Onsager's bound for 57 line charges in a round harmonic trap

57 classical line charges (or point vortices) move in a plane: 6 of kind A (charge q = 3, stiffness s = 1), 30 of kind B (charge q = 1, stiffness s = 3), 6 of kind C (charge q = 1, stiffness s = 4) and 15 of kind D (charge q = 1, stiffness s = 8). A pair at distance r has the energy −qq′ ln r, and the trap gives each particle qsρ²/2, where ρ is its distance from the centre. Enclose the lowest energy E₀.

Bounds are rounded outwards (lower ones down, upper ones up). Percentage gaps come from the printed bounds.

Onsager's idea is to smear each charge over a disc of radius a. By Newton's theorem that can only lower the repulsions, and it adds the self-energy q²(1/8 − ½ ln a). The result is a charged fluid, whose energy is convex in its density, so it can't lie below the fluid's equilibrium.

The fluid. A layer that encloses the charge y balances at ρ² = y/s, and adds (y/2)(1 − ln(y/s)) per unit charge, whose integral is y²(3/8 − ¼ ln(y/s)). Stiffer kinds lie inside, with empty gaps between them.
kind | y | ρ | energy
D | 0 to 15 | 0 to 1.369 | 49.0
C | 15 to 21 | 1.936 to 2.291 | −27.5
B | 21 to 51 | 2.646 to 4.123 | −817.8
A | 51 to 69 | 7.141 to 8.307 | −1673.0
The total is −2469.3.

Smearing also raises a particle's trap energy by (1/4)qsa². The two costs are least at a² = q/s, when the disc has the fluid's density, and then total q²(3/8 − ½ ln a). The table uses the unrounded a.
kind | a | cost each | cost in all
A | 1.7321 | 0.90312 | 5.4
B | 0.5774 | 0.64965 | 19.5
C | 0.5 | 0.72157 | 4.3
D | 0.3536 | 0.89486 | 13.4
Subtracting 42.6 gives E₀ ≥ −2511.9.

The best of 300 numerical descents gives −2511.9 ≤ E₀ ≤ −2495.7. Its particles lie at these ρ:
kind | fluid | crystal | 2a | median distance to the nearest particle of any kind
A | 7.14–8.31 | 6 at 7.65 | 3.46 | 4.05
B | 2.65–4.12 | 9 at 2.92–2.94, 6 at 3.37–3.39, 15 at 3.69–3.75 | 1.15 | 0.96
C | 1.94–2.29 | 6 at 2.12–2.14 | 1.00 | 1.12
D | 0.00–1.37 | 4 at 0.43–0.45, 11 at 0.99–1.13 | 0.71 | 0.59

Overlapping discs account for 0.4% of the gap (uncertified, from unrounded values): 33 BB pairs within 1.15, the closest at 0.94 (0.3%) and 22 DD pairs within 0.71, the closest at 0.58 (0.1%). The rest is the smeared crystal's energy above the fluid's. Relative to Σq² = 105, the gap is 15%. Other shapes, each at its best size, do no better:
smearing | lower bound | gap
hollow rings | −2517.0 | 20%
Gaussian clouds | −2513.9 | 17%
discs of one radius, 0.645 | −2531.6 | 34%